Exactly solvable pieces for the SU(3) Heisenberg model on a modulated square lattice, J = (3/4, 1, 1/2, 1/4)

SU(3) spins, each with three colours, sit on an infinite square lattice with a periodic pattern of couplings. Its 2D cell has four sites (A1 to A4), and A3(1,0) is A3 shifted by (1,0) cells. Each cell's eight bonds form four symmetry classes:
class 1, J₁ = 3/4: A1–A3(1,0), A2–A4 (making dimers)
class 2, J₂ = 1: A1–A2(0,−1), A3–A4(0,−1) (making dimers)
class 3, J₃ = 1/2: A1–A3, A2–A4(1,0) (making dimers)
class 4, J₄ = 1/4: A1–A2, A3–A4 (making dimers)
H = Σ J Pᵢⱼ counts each bond once, and Pᵢⱼ swaps two sites' colours. Bound the ground-state energy per site, e.

Decimal bounds are rounded outwards (lower ones down, upper ones up). Gaps and percentages come from the printed numbers.

Let pₖ be the mean of ⟨P⟩ over class k. The classes have 1/2, 1/2, 1/2 and 1/2 bonds per site, so e = (3/8)p₁ + (1/2)p₂ + (1/4)p₃ + (1/8)p₄. An operator inequality on a small piece, averaged over its symmetry copies, constrains p₁, p₂, p₃ and p₄ in any state. Minimizing e under such constraints gives a lower bound. A piece's sites are numbered as listed. The sum C of all swaps within a set equals Σ (column − row) over the boxes of its Young diagram, which has at most three rows, and subsets' diagrams combine by the Littlewood–Richardson rule. Diagrams are given by row lengths, in the order of the C terms.

Single bonds allow −1 ≤ p₁, p₂, p₃, p₄ ≤ 1, so e ≥ −5/4, with the optimum p = (−1, −1, −1, −1).

Stars.
(a) On the three-arm star {A1, A2, A2(0,−1), A3(1,0)}, P₁₂+P₁₃+P₁₄ = C(1…4) − C(2…4) has minimum −2, at [2,1,1] [2,1] (C = −2, 0), and next −1, at [3,1] [3] (C = 2, 3). Its bonds 1–4 (class 1), 1–3 (class 2) and 1–2 (class 4) give p₁ + p₂ + p₄ ≥ −2, which the last optimum's −3 violates.
(b) The three-arm star {A1, A3, A2(0,−1), A3(1,0)} has the levels of (a). Its bonds 1–4 (class 1), 1–3 (class 2) and 1–2 (class 3) give p₁ + p₂ + p₃ ≥ −2, which the last optimum's −3 violates.
By p₂ ≥ −1, (a) and (b), e = (1/8)p₂ + (1/8)(p₁ + p₂ + p₄) + (1/4)(p₁ + p₂ + p₃) ≥ −1/8 − 1/4 − 1/2 = −7/8, now at p = (−1, −1, 0, 0).

Complete multipartite pieces.
(c) On the square {A1, A4(0,−1), A3, A2(0,−1)} (opposite corners first), P₁₃+P₁₄+P₂₃+P₂₄ = C(1…4) − C(3,4) − C(1,2) has minimum −2, at [2,1,1] [2] [1,1] (C = −2, 1, −1) and [2,2] [2] [2] (C = 0, 1, 1), up to swapping like groups of sites, and next 0, for example at [2,1,1] [1,1] [1,1] (C = −2, −1, −1). Its bonds 2–4 (class 1), 1–4, 2–3 (class 2) and 1–3 (class 3) give p₁ + 2p₂ + p₃ ≥ −2, which the last optimum's −3 violates.
The new optimum also rests on a piece of an earlier kind.
(d) On the four-arm star {A1, A2, A3, A2(0,−1), A3(1,0)}, P₁₂+P₁₃+P₁₄+P₁₅ = C(1…5) − C(2…5) has minimum −2, at [2,2,1] [2,2] (C = −2, 0) and [3,1,1] [3,1] (C = 0, 2), and next −1, at [4,1] [4] (C = 5, 6). Its bonds 1–5 (class 1), 1–4 (class 2), 1–3 (class 3) and 1–2 (class 4) give p₁ + p₂ + p₃ + p₄ ≥ −2, which the last optimum's −2 just meets.
By p₁ ≥ −1, (a), (d) and (c), e = (1/16)p₁ + (1/16)(p₁ + p₂ + p₄) + (1/16)(p₁ + p₂ + p₃ + p₄) + (3/16)(p₁ + 2p₂ + p₃) ≥ −1/16 − 1/8 − 1/8 − 3/8 = −11/16, now at p = (−1, −1/2, 0, −1/2).

Trial states give upper bounds.
A group of n sites, antisymmetrized in n colours, has P = −1 inside. Between groups of n and m sites with s colours in common, ⟨P⟩ = s/(nm).
Colour {A1, A2(0,−1)} with 1,2, {A2, A1(0,1)} with 1,3, {A3, A4(0,−1)} with 1,3 and {A4, A3(0,1)} with 1,2, and repeat by (1,0) and (0,2). Then p₁ = 1/4, p₂ = −1, p₃ = 1/4 and p₄ = 1/4, so e ≤ −5/16 = −0.3125.
Random colours have e = 5/12, and the trial state gains 35/48 on that.

Each row keeps the pieces above it, except in the last column. Gaps run from the exact fractions above to the −5/16 of the trial state, relative to that gain.
pieces added | inequalities kept for these pieces (the strongest for each left side) | e ≥ | gap | e ≥ from these and single bonds
single bonds | 8 | −1.2500 | 129% | −1.2500
stars | 11 | −0.8750 | 77% | −0.8750
complete multipartite pieces | 2 | −0.6875 | 51% | −0.7500
The last column also rests on:
  for complete multipartite pieces, e = (1/8)p₁ + (1/8)p₄ + (1/4)(p₁ + 2p₂ + p₃) ≥ −1/8 − 1/8 − 1/2 = −3/4
Of the inequalities kept in all rows together, nine aren't printed above, as no bound in the table needs them.

So −0.6875 ≤ e ≤ −0.3125. The trial state leaves slack 5/4 in p₁ ≥ −1, 3/2 in (a), 7/4 in (d) and 1/2 in (c). Multiplied by 1/16, 1/16, 1/16 and 3/16, that is 21%, 25%, 29% and 25% of the gap of 3/8. With e ≤ −5/16, the inequalities above force p₂ ≤ 0.834.

Varying J₁ alone also uses:
  p₂ + p₃ + p₄ ≥ −2, from equal weights on the three-arm star {A1, A2, A3, A2(0,−1)}
The bound is then a broken line:
J₁ | optimal p | e ≥
0 to 1/4 | (1, −1, −1, 0) | −3/4 + (1/2)J₁
1/4 to 5/8 | (0, −1, 0, −1) | −5/8
5/8 to 2 | (−1, −1/2, 0, −1/2) | −5/16 − (1/2)J₁